Three strictly correlated electrons in a dot of 16 squares

In the continuous plane, the density ρ is constant on unit squares, listed with their lowest corners: A (2,0) 0.7, B (1,1) 0.3, C (2,1) 0.3, D (3,1) 0.2, E (0,2) 0.1, F (1,2) 0.2, G (2,2) 0.2, H (3,2) 0.2, J (0,3) 0.1, K (1,3) 0.1, L (2,3) 0.1, M (3,3) 0.1, P (4,3) 0.1, Q (1,4) 0.1, R (2,4) 0.1, Y (3,4) 0.1. Pairs at distance d repel with w = 1/d. V is the least mean repulsion of any plan, a joint distribution of the 3 positions with density ρ.

Bounds on V are rounded outwards (lower ones down, upper ones up). Gaps come from the printed numbers.

With ∫rρ = (7.2, 6.4) and ∫r²ρ = 38.80, the mean d² of a pair is at most (38.80 − 92.8/3) ≈ 7.87, which would need a fixed centre of mass. As w is falling and convex in d², V ≥ 1.069.

A plan on cell centres becomes a continuous one, with the same distances, when all particles slide together across their cells. This one gives V ≤ 1.347:
probability | cells | d² | repulsion, rounded
0.1 | ABM | 2, 10, 8 | 0.707 + 0.316 + 0.354 = 1.377
0.1 | ACK | 1, 10, 5 | 1.000 + 0.316 + 0.447 = 1.763
0.1 | ACL | 1, 9, 4 | 1.000 + 0.333 + 0.500 = 1.833
0.2 | AFH | 5, 5, 4 | 0.447 + 0.447 + 0.500 = 1.394
0.1 | AGJ | 4, 13, 5 | 0.500 + 0.277 + 0.447 = 1.224
0.1 | AGY | 4, 17, 5 | 0.500 + 0.243 + 0.447 = 1.190
0.1 | BDQ | 4, 9, 13 | 0.500 + 0.333 + 0.277 = 1.110
0.1 | BDR | 4, 10, 10 | 0.500 + 0.316 + 0.316 = 1.132
0.1 | CEP | 5, 8, 17 | 0.447 + 0.354 + 0.243 = 1.044

For a lower bound, take any plan and round each coordinate up or down at random, independently and without bias, to a mesh of spacing h. That adds a variance of h²/6 on average, so if w″ ≤ κ the repulsion rises by at most κh²/6 for each pair and axis, or κh² in all. Lowering 1/d to (3c² − d²)/(2c³) for d < c makes κ = 2/c³. Whatever the plan, each cell's weight goes equally to its corners, giving node occupations m. So for any potential u on the nodes, the rounded plan costs at least the mesh bound, Σmu + min(repulsion − Σu), minimized over all their configurations. For h = 1 and c = 2.5, with an optimal u rounded:
y = 0, x = 2, 3: m = 0.175, 0.175; u = 0.248, 0.247
y = 1, x = 1, 2, 3, 4: m = 0.075, 0.325, 0.3, 0.05; u = 0.296, 0.431, 0.424, 0.268
y = 2, x = 0, 1, 2, 3, 4: m = 0.025, 0.15, 0.25, 0.225, 0.1; u = 0.14, 0.34, 0.505, 0.495, 0.323
y = 3, x = 0, 1, 2, 3, 4, 5: m = 0.05, 0.125, 0.15, 0.15, 0.1, 0.025; u = 0.116, 0.289, 0.43, 0.414, 0.264, 0.095
y = 4, x = 0, 1, 2, 3, 4, 5: m = 0.025, 0.075, 0.1, 0.1, 0.075, 0.025; u = 0.035, 0.153, 0.236, 0.236, 0.136, 0.018
y = 5, x = 1, 2, 3, 4: m = 0.025, 0.05, 0.05, 0.025; u = 0.003, 0.05, 0.046, 0
Rounded down, Σmu is 0.9863 and the minimum is 0.1253, with particles at (3, 0), (0, 3) and (3, 3).

Finer meshes, with upper bounds from sliding plans across cells of side h (the best of which stands for V in gap/V), give
h | nodes | c | mesh bound | κh², rounded up | V ≥ | V ≤ | gap/V | time
1 | 27 | 2.5 | 1.111 | 0.128 | 0.983 | 1.347 | 30% | 0.04 s
1/2 | 85 | 2.1 | 1.182 | 0.054 | 1.128 | 1.244 | 9.4% | 0.2 s
1/3 | 175 | 2 | 1.197 | 0.028 | 1.169 | 1.234 | 5.3% | 0.9 s
1/4 | 297 | 1.9 | 1.206 | 0.019 | 1.187 | 1.229 | 3.4% | 4 s

Averages over the finest plan (uncertified):
one electron in | the others' centre | nearest neighbour
A, around (2.5, 0.5) | (2.4, 2.9) | 1.9
B, around (1.5, 1.5) | (2.9, 2.4) | 1.9
C, around (2.5, 1.5) | (2.3, 2.5) | 1.8
D, around (3.5, 1.5) | (1.9, 2.4) | 1.9
E, around (0.5, 2.5) | (2.9, 2.0) | 2.4
F, around (1.5, 2.5) | (3.2, 1.9) | 2.0
G, around (2.5, 2.5) | (2.2, 2.1) | 2.0
H, around (3.5, 2.5) | (1.6, 1.8) | 2.1
J, around (0.5, 3.5) | (2.7, 1.6) | 2.8
K, around (1.5, 3.5) | (2.7, 1.2) | 2.4
L, around (2.5, 3.5) | (2.4, 1.1) | 2.3
M, around (3.5, 3.5) | (2.0, 1.4) | 2.5
P, around (4.5, 3.5) | (2.1, 1.7) | 2.8
Q, around (1.5, 4.5) | (2.5, 1.3) | 2.8
R, around (2.5, 4.5) | (2.3, 1.2) | 2.9
Y, around (3.5, 4.5) | (2.3, 1.3) | 2.9